27 free fermions in a polyomino of 16 squares

· · A · · · ·
· B C · · D E
· F G H I J ·
K L M N O · ·
· P · · · · ·

A to P are unit squares. Spinless fermions fill the lowest 27 levels λₙ of the continuum −∇² in their union, which has hard walls. Bound each level and the total energy. What would spin change?

Bounds are rounded outwards (lower ones down, upper ones up). Gaps and percentages come from the printed bounds.

With area 16, the Li–Yau bound on the sum is 2π×27²/16 ≥ 286.2. Cutting the region into rectangles, and freeing each side that isn't entirely wall, lowers every level. A rectangle's levels are π² times the sum of (half-waves/length)² along x and y:

piece | size | hard on | levels/π²
A | 1×1 | left, right, top | 1 + (1/2)² = 5/4; too high: 1 + (3/2)² = 13/4
BC | 2×1 | left, right | (1/2)² + 0 = 1/4; 1 + 0 = 1; (1/2)² + 1 = 5/4; 1 + 1 = 2; (3/2)² + 0 = 9/4; too high: (3/2)² + 1 = 13/4
DE | 2×1 | left, right, top | (1/2)² + (1/2)² = 1/2; 1 + (1/2)² = 5/4; too high: (1/2)² + (3/2)² = 5/2
FGLM | 2×2 | no side | 0 + 0 = 0; 0 + (1/2)² = 1/4; (1/2)² + 0 = 1/4; (1/2)² + (1/2)² = 1/2; 0 + 1 = 1; 1 + 0 = 1; (1/2)² + 1 = 5/4; 1 + (1/2)² = 5/4; 1 + 1 = 2; 0 + (3/2)² = 9/4; (3/2)² + 0 = 9/4; too high: (1/2)² + (3/2)² = 5/2
HINO | 2×2 | bottom, top | 0 + (1/2)² = 1/4; (1/2)² + (1/2)² = 1/2; 0 + 1 = 1; (1/2)² + 1 = 5/4; 1 + (1/2)² = 5/4; 1 + 1 = 2; 0 + (3/2)² = 9/4; too high: (1/2)² + (3/2)² = 5/2
J | 1×1 | right, bottom | (1/2)² + (1/2)² = 1/2; too high: (1/2)² + (3/2)² = 5/2
K | 1×1 | left, bottom, top | (1/2)² + 1 = 5/4; too high: (3/2)² + 1 = 13/4
P | 1×1 | left, right, bottom | 1 + (1/2)² = 5/4; too high: 1 + (3/2)² = 13/4

Hard partitions raise every level:

piece | size | levels/π²
A, E, K, P | 1×1 | 1 + 1 = 2; too high: 1 + 2² = 5
BCFGLM | 2×3 | (1/2)² + (1/3)² = 13/36; (1/2)² + (2/3)² = 25/36; 1 + (1/3)² = 10/9; (1/2)² + 1 = 5/4; 1 + (2/3)² = 13/9; 1 + 1 = 2; (1/2)² + (4/3)² = 73/36; (3/2)² + (1/3)² = 85/36; (3/2)² + (2/3)² = 97/36; 1 + (4/3)² = 25/9; (1/2)² + (5/3)² = 109/36; (3/2)² + 1 = 13/4; too high: 1 + (5/3)² = 34/9
DJ | 1×2 | 1 + (1/2)² = 5/4; 1 + 1 = 2; 1 + (3/2)² = 13/4; too high: 2² + (1/2)² = 17/4
HINO | 2×2 | (1/2)² + (1/2)² = 1/2; (1/2)² + 1 = 5/4; 1 + (1/2)² = 5/4; 1 + 1 = 2; (1/2)² + (3/2)² = 5/2; (3/2)² + (1/2)² = 5/2; 1 + (3/2)² = 13/4; (3/2)² + 1 = 13/4; too high: (1/2)² + 2² = 17/4

Crouzeix–Raviart levels μₙ on triangles of diameter at most h give 1/λₙ ≤ 1/μₙ + (0.1893h)² (Liu). This proves λ₂₉ ≥ 30.7, which lets the Lehmann–Goerisch method turn 28 piecewise polynomial Ritz functions into lower bounds. Level by level, there are four lower bounds and two upper ones:

n | ≥ cut | ≥ enclosing 7×5 box | ≥ Liu | ≥ Lehmann | ≤ Ritz | ≤ partitioned
1 | 0 | 0.59 | 2.41 | 2.43086 | 2.43088 | 3.57
2 | 2.46 | 1.20 | 4.05 | 4.06609 | 4.06610 | 4.94
3 | 2.46 | 1.78 | 5.64 | 5.69143 | 5.69146 | 6.86
4 | 2.46 | 2.20 | 6.69 | 6.75154 | 6.75157 | 10.97
5 | 2.46 | 2.38 | 8.50 | 8.60303 | 8.60308 | 12.34
6 | 4.93 | 3.39 | 9.42 | 9.50721 | 9.50725 | 12.34
7 | 4.93 | 3.61 | 10.24 | 10.32091 | 10.32094 | 12.34
8 | 4.93 | 3.75 | 10.61 | 10.69606 | 10.69609 | 12.34
9 | 4.93 | 4.35 | 11.94 | 12.01394 | 12.01397 | 14.26
10 | 9.86 | 4.80 | 12.65 | 12.75245 | 12.75248 | 19.74
11 | 9.86 | 5.36 | 13.28 | 13.38718 | 13.38722 | 19.74
12 | 9.86 | 5.43 | 14.55 | 14.66797 | 14.66801 | 19.74
13 | 9.86 | 6.51 | 15.55 | 15.65867 | 15.65870 | 19.74
14 | 12.33 | 6.61 | 15.89 | 15.99172 | 15.99174 | 19.74
15 | 12.33 | 6.77 | 17.20 | 17.34478 | 17.34482 | 19.74
16 | 12.33 | 7.12 | 18.53 | 18.67077 | 18.67079 | 19.74
17 | 12.33 | 7.64 | 19.27 | 19.45998 | 19.46003 | 20.02
18 | 12.33 | 8.12 | 19.60 | 19.73920 | 19.73921 | 23.31
19 | 12.33 | 8.58 | 22.02 | 22.24280 | 22.24292 | 24.68
20 | 12.33 | 8.83 | 22.30 | 22.57655 | 22.57670 | 24.68
21 | 12.33 | 9.53 | 23.19 | 23.41593 | 23.41607 | 26.60
22 | 12.33 | 10.07 | 23.94 | 24.20978 | 24.20995 | 27.42
23 | 19.73 | 10.26 | 25.49 | 25.79456 | 25.79493 | 29.89
24 | 19.73 | 10.67 | 26.46 | 26.79655 | 26.79700 | 32.08
25 | 19.73 | 10.80 | 27.02 | 27.37852 | 27.37916 | 32.08
26 | 22.20 | 11.35 | 28.55 | 28.90959 | 28.91086 | 32.08
27 | 22.20 | 11.44 | 28.66 | 29.04675 | 29.04866 | 32.08

Below, bracketing sums the cut and partitioned columns, and the finer Liu row and the last row sum theirs. The other rows are separate runs. Rows with a polynomial degree use Lehmann–Goerisch and Ritz, on meshes that are plain or graded towards the re-entrant corners. Liu's totals are compared with the last upper bound.

method | size | total ≥ | total ≤ | gap/upper | time
bracketing | 8 and 7 pieces | 283 | 534 | 47% | –
Liu, h = 0.35 | 716 edges | 392.8 | – | 12% | 0.1 s
Liu, h = 0.088 | 12080 edges | 443.6 | – | 1.0% | 1.9 s
degree 2 | 205 functions | no bound, as Ritz value 28 is 32.09 | 468.9 | – | 20 ms
degree 3 | 499 functions | 435 | 450 | 3.3% | 60 ms
degree 3, graded | 1315 functions | 443.7 | 448.7 | 1.1% | 0.2 s
degree 5, graded | 6111 functions | 448.1248 | 448.1306 | 0.0013% | 0.8 s

With spin ½, the 27 particles can share orbitals.

up, down | lower | upper | share of the polarized energy
26, 1 | 421.50 | 421.52 | 94%
25, 2 | 396.66 | 396.67 | 89%
24, 3 | 374.97 | 374.99 | 84%
23, 4 | 354.93 | 354.94 | 79%
22, 5 | 337.74 | 337.75 | 75%
21, 6 | 323.03 | 323.05 | 72%
20, 7 | 309.94 | 309.95 | 69%
19, 8 | 298.06 | 298.07 | 67%
18, 9 | 287.83 | 287.84 | 64%
17, 10 | 280.84 | 280.85 | 63%
16, 11 | 274.77 | 274.78 | 61%
15, 12 | 270.77 | 270.78 | 60%
14, 13 | 269.08 | 269.09 | 60%